Kerr modes with hopping on an infinite chain of corner-sharing squares

The a are boson annihilation operators, with no limit on the numbers n = a†a. H is the sum of h over all shifts of the site numbers by multiples of 3. Enclose the ground-state energy per cell, e₀, for
  (a) h = 4a₁†a₁ + a₂†a₂ + a₃†a₃ + 2a₁†²a₁² + a₂†²a₂² + a₃†²a₃² − (a₂†a₁ + a₃†a₁ + 4a₁² + 4a₄†a₂ + 4a₄†a₃ + h.c.)
  (b) h = 2a₁†a₁ + 2a₂†a₂ + 2a₃†a₃ + 2a₁†²a₁² + a₂†²a₂² + a₃†²a₃² − (6a₂†a₁ + 6a₃†a₁ + 2a₁² + 6a₄†a₂ + 6a₄†a₃ + h.c.)
  (c) h = 4a₁†a₁ − 8a₂†a₂ − 8a₃†a₃ + a₁†²a₁² + a₂†²a₂² + 2a₃†²a₃² − (4a₂†a₁ + a₃†a₁ + 2a₁² + 2a₄†a₂ + 2a₂² + 4a₄†a₃ + h.c.)
  (d) h = 6a₁†a₁ + 6a₂†a₂ + 6a₃†a₃ + 2a₁†²a₁² + a₂†²a₂² + a₃†²a₃² − (2a₂†a₁ + 2a₃†a₁ + 3a₁² + 6a₄†a₂ + 3a₂² + 2a₄†a₃ + 3a₃² + h.c.)

Bounds are rounded outwards (lower ones down, upper ones up). Percentages come from the rounded numbers as printed.

(a) With |A|² = A†A, put each term that changes the n's into a square:
  |a₁ − a₂|² = a₁†a₁ + a₂†a₂ − (a₂†a₁ + h.c.)
  |a₁ − a₃|² = a₁†a₁ + a₃†a₃ − (a₃†a₁ + h.c.)
  4|a₂ − a₄|² = 4a₂†a₂ + 4a₄†a₄ − (4a₄†a₂ + h.c.)
  (1/5)|5a₃ − 4a₄|² = 5a₃†a₃ + (16/5)a₄†a₄ − (4a₄†a₃ + h.c.)
  (2/7)|−7 + 2a₁²|² = 14 + (8/7)a₁†²a₁² − (4a₁² + h.c.)
Since a†²a² = n(n − 1), what is left, up to shifts, is −14 and a function of each whole number n:
  (6/7)n₁(n₁ − 1) − (26/5)n₁ ≥ −368/35, at n₁ = 4
  n₂(n₂ − 1) − 4n₂ ≥ −6, at n₂ = 2
  n₃(n₃ − 1) − 5n₃ ≥ −9, at n₃ = 3
The squares are nonnegative, so adding all this gives e₀ ≥ −1383/35 ≥ −39.5143.

For an upper bound, take coherent states with α = (1.8, 1.6, 1.6) in every cell, which replace each a and a† by its α. Then ⟨h⟩ = 4·3.24 + 2.56 + 2.56 + 2·10.4976 + 6.5536 + 6.5536 − 2·2.88 − 2·2.88 − 8·3.24 − 8·2.88 − 8·2.88 = −31.3376.

Hence −39.5143 ≤ e₀ ≤ −31.3376, a gap of 26% of the trial energy's depth below the vacuum (at 0).

(b) Take
  6|a₁ − a₂|² = 6a₁†a₁ + 6a₂†a₂ − (6a₂†a₁ + h.c.)
  6|a₁ − a₃|² = 6a₁†a₁ + 6a₃†a₃ − (6a₃†a₁ + h.c.)
  6|a₂ − a₄|² = 6a₂†a₂ + 6a₄†a₄ − (6a₄†a₂ + h.c.)
  6|a₃ − a₄|² = 6a₃†a₃ + 6a₄†a₄ − (6a₄†a₃ + h.c.)
  (1/3)|−6 + a₁²|² = 12 + (1/3)a₁†²a₁² − (2a₁² + h.c.)
What is left, up to shifts, is −12 and
  (5/3)n₁(n₁ − 1) − 22n₁ ≥ −84, at n₁ = 7
  n₂(n₂ − 1) − 10n₂ ≥ −30, at n₂ = 5
  n₃(n₃ − 1) − 10n₃ ≥ −30, at n₃ = 5
So e₀ ≥ −156.

For an upper bound, take coherent states with α = (2.4, 2.4, 2.4) in every cell. Then ⟨h⟩ = 2·5.76 + 2·5.76 + 2·5.76 + 2·33.1776 + 33.1776 + 33.1776 − 12·5.76 − 12·5.76 − 4·5.76 − 12·5.76 − 12·5.76 = −132.2496.

Hence −156 ≤ e₀ ≤ −132.2496, a gap of 18% of the trial energy's depth below the vacuum (at 0).

(c) Take
  (1/3)|4a₁ − 3a₂|² = (16/3)a₁†a₁ + 3a₂†a₂ − (4a₂†a₁ + h.c.)
  |a₁ − a₃|² = a₁†a₁ + a₃†a₃ − (a₃†a₁ + h.c.)
  (1/6)|3a₂ − 4a₄|² = (3/2)a₂†a₂ + (8/3)a₄†a₄ − (2a₄†a₂ + h.c.)
  (1/3)|4a₃ − 3a₄|² = (16/3)a₃†a₃ + 3a₄†a₄ − (4a₄†a₃ + h.c.)
  (1/3)|−6 + a₁²|² = 12 + (1/3)a₁†²a₁² − (2a₁² + h.c.)
  (1/4)|−8 + a₂²|² = 16 + (1/4)a₂†²a₂² − (2a₂² + h.c.)
What is left, up to shifts, is −28 and
  (2/3)n₁(n₁ − 1) − 8n₁ ≥ −28, at n₁ = 6
  (3/4)n₂(n₂ − 1) − (25/2)n₂ ≥ −117/2, at n₂ = 9
  2n₃(n₃ − 1) − (43/3)n₃ ≥ −100/3, at n₃ = 4
So e₀ ≥ −887/6 ≥ −147.8334.

For an upper bound, take coherent states with α = (2.5, 3, 2) in every cell. Then ⟨h⟩ = 4·6.25 − 8·9 − 8·4 + 39.0625 + 81 + 2·16 − 8·7.5 − 2·5 − 4·6.25 − 4·7.5 − 4·9 − 8·5 = −127.9375.

Hence −147.8334 ≤ e₀ ≤ −127.9375, a gap of 16% of the trial energy's depth below the vacuum (at 0).

(d) Take
  2|a₁ − a₂|² = 2a₁†a₁ + 2a₂†a₂ − (2a₂†a₁ + h.c.)
  (1/14)|4a₁ − 7a₃|² = (8/7)a₁†a₁ + (7/2)a₃†a₃ − (2a₃†a₁ + h.c.)
  6|a₂ − a₄|² = 6a₂†a₂ + 6a₄†a₄ − (6a₄†a₂ + h.c.)
  (1/10)|5a₃ − 4a₄|² = (5/2)a₃†a₃ + (8/5)a₄†a₄ − (2a₄†a₃ + h.c.)
  (3/10)|−5 + 2a₁²|² = 15/2 + (6/5)a₁†²a₁² − (3a₁² + h.c.)
  (3/4)|−4 + a₂²|² = 12 + (3/4)a₂†²a₂² − (3a₂² + h.c.)
  |−3 + a₃²|² = 9 + a₃†²a₃² − (3a₃² + h.c.)
What is left, up to shifts, is −57/2 and
  (4/5)n₁(n₁ − 1) − (166/35)n₁ ≥ −66/7, at n₁ = 3
  (1/4)n₂(n₂ − 1) − 2n₂ ≥ −5, at n₂ = 4
  nothing on site 3
So e₀ ≥ −601/14 ≥ −42.9286.

For an upper bound, take coherent states with α = (1.8, 2, 1.6) in every cell. Then ⟨h⟩ = 6·3.24 + 6·4 + 6·2.56 + 2·10.4976 + 16 + 6.5536 − 4·3.6 − 4·2.88 − 6·3.24 − 12·3.6 − 6·4 − 4·2.88 − 6·2.56 = −37.0912.

Hence −42.9286 ≤ e₀ ≤ −37.0912, a gap of 16% of the trial energy's depth below the vacuum (at 0).